Necessary and sufficient conditions for the well e^(−2r) (1 − 2e^(−r))² to bind

In the continuum in three dimensions, H = −∇² − g v(r) (ħ = 1, mass ½), with v(r) = e^(−2r) (1 − 2e^(−r))². For angular momenta ℓ = 0, 1, 3, 5, 6, 7 and 8, bound the coupling at which the first bound state appears.

Bounds and their coefficients are rounded outwards (lower bounds down, sufficient couplings up). The table of lower bounds and the errors come from the printed numbers.

With t = ln r and λ = ℓ + ½, a sector binds exactly when some w(t), which stands for √r times the radial function, has ∫(w′² + λ²w²) dt < g∫q w² dt, where q = r²v. Hölder's inequality and the sharp Sobolev inequality on the line then require g^p I(p) ≥ C(2λ)^(2p−1), with I(p) = ∫q^p dt and C = p^p Γ(p)²/((p − 1)^(p−1) Γ(2p)) (Glaser–Martin–Grosse–Thirring). p = 1 is Bargmann's condition.

I(1) = ∫ [r e^(−2r) − 4r e^(−3r) + 4r e^(−4r)] dr = 1/4 − 4/9 + 1/4 = 1/18 ≈ 0.0555556, so g ≥ 36λ
I(2) = ∫ [r³e^(−4r) − 8r³e^(−5r) + 24r³e^(−6r) − 32r³e^(−7r) + 16r³e^(−8r)] dr = 3/128 − 48/625 + 1/9 − 192/2401 + 3/128 = 1054027/864360000 ≈ 0.00121943, so g ≥ 66.133λ^(3/2)
I(3) = ∫ [r⁵e^(−6r) − 12r⁵e^(−7r) + 60r⁵e^(−8r) − 160r⁵e^(−9r) + 240r⁵e^(−10r) − 192r⁵e^(−11r) + 64r⁵e^(−12r)] dr = 5/1944 − 1440/117649 + 225/8192 − 6400/177147 + 18/625 − 23040/1771561 + 5/1944 ≈ 0.0000363885, so g ≥ 58.271λ^(5/3)
I(4) = ∫ [r⁷e^(−8r) − 16r⁷e^(−9r) + 112r⁷e^(−10r) − 448r⁷e^(−11r) + 1120r⁷e^(−12r) − 1792r⁷e^(−13r) + 1792r⁷e^(−14r) − 1024r⁷e^(−15r) + 256r⁷e^(−16r)] dr ≈ 1.22247×10⁻⁶, so g ≥ 51.603λ^(7/4)
I(6) ≈ 1.56681×10⁻⁹, so g ≥ 43.778λ^(11/6)
p → ∞ is Hardy's bound. q peaks at r ≈ 1.85, where dq/dr = −2r(r − 1)e^(−2r) + 4r(3r − 2)e^(−3r) − 8r(2r − 1)e^(−4r) vanishes, and q ≤ 0.039766 gives g ≥ 25.147λ².

The resulting lower bounds on g are:
ℓ | p = 1 | 2 | 3 | 4 | 6 | ∞
0 | 18.0 | 23.3 | 18.3 | 15.3 | 12.2 | 6.28
1 | 54.0 | 121 | 114 | 104 | 92.0 | 56.5
3 | 126 | 433 | 470.1 | 462 | 435 | 308
5 | 198 | 853 | 998 | 1019.3 | 996 | 760
6 | 234 | 1095 | 1319 | 1365.4 | 1353 | 1062
7 | 270 | 1358 | 1674 | 1754 | 1760.0 | 1414
8 | 306 | 1638 | 2062 | 2183 | 2214.0 | 1816

Martin's s-wave condition is g² ∫v dr ∫r²v dr ≥ 1. Here ∫v dr = 1/2 − 4/3 + 1 = 1/6 ≈ 0.166667 and ∫r²v dr = 1/4 − 8/27 + 1/8 = 17/216 ≈ 0.0787037, so g ≥ 8.7.

Any trial w gives a sufficient coupling, the left side's integral over the right's. Calogero's has a kink at r = R, and the Sobolev optimizers are smooth.
ℓ = 0: √min(r/R, R/r) with R = 1.8 gives 1/0.030601, or 32.7. √sech(ln(r/1.6)) gives (3π/8)/0.0395491, or 29.79.
ℓ = 1: min(r/R, R/r)^(3/2) with R = 1.8 gives 3/0.018462, or 163. √sech(3 ln(r/1.9)) gives (9π/8)/0.0265717, or 133.1.
ℓ = 3: min(r/R, R/r)^(7/2) with R = 1.8 gives 7/0.010177, or 688. sech²(7 ln(r/1.9)/4) gives (56/5)/0.0233315, or 480.1.
ℓ = 5: min(r/R, R/r)^(11/2) with R = 1.8 gives 11/0.0068675, or 1602. sech³(11 ln(r/1.9)/6) gives (704/35)/0.0196122, or 1025.7.
ℓ = 6: min(r/R, R/r)^(13/2) with R = 1.9 gives 13/0.0058879, or 2208. sech³(13 ln(r/1.9)/6) gives (832/35)/0.0172927, or 1374.7.
ℓ = 7: min(r/R, R/r)^(15/2) with R = 1.9 gives 15/0.0051461, or 2915. sech³(5 ln(r/1.9)/2) gives (192/7)/0.0154072, or 1781.
ℓ = 8: min(r/R, R/r)^(17/2) with R = 1.9 gives 17/0.0045672, or 3723. sech⁵(17 ln(r/1.9)/10) gives (8704/231)/0.0169450, or 2223.7.

A validated node count gives the true thresholds, and relative errors are measured from the middle of its interval. The table has them for the better upper bound and for the best finite p above. Its last columns share out the latter's loss, unless that is negligible, between the two inequalities, in the true state (uncertified).
ℓ | between | upper bound's error | p | its error | Hölder's share | Sobolev's
0 | 28.948 and 28.949 | 2.9% | 2 | 20% | 82% | 18%
1 | 131.50 and 131.51 | 1.2% | 2 | 8.0% | 91% | 9%
3 | 478.43 and 478.44 | 0.35% | 3 | 1.7% | 93% | 7%
5 | 1023.54 and 1023.55 | 0.21% | 4 | 0.41% | 92% | 8%
6 | 1371.26 and 1371.27 | 0.25% | 4 | 0.43% | 89% | 11%
7 | 1769.19 and 1769.20 | 0.67% | 6 | 0.52% | 55% | 45%
8 | 2217.36 and 2217.37 | 0.29% | 6 | 0.15% | 62% | 38%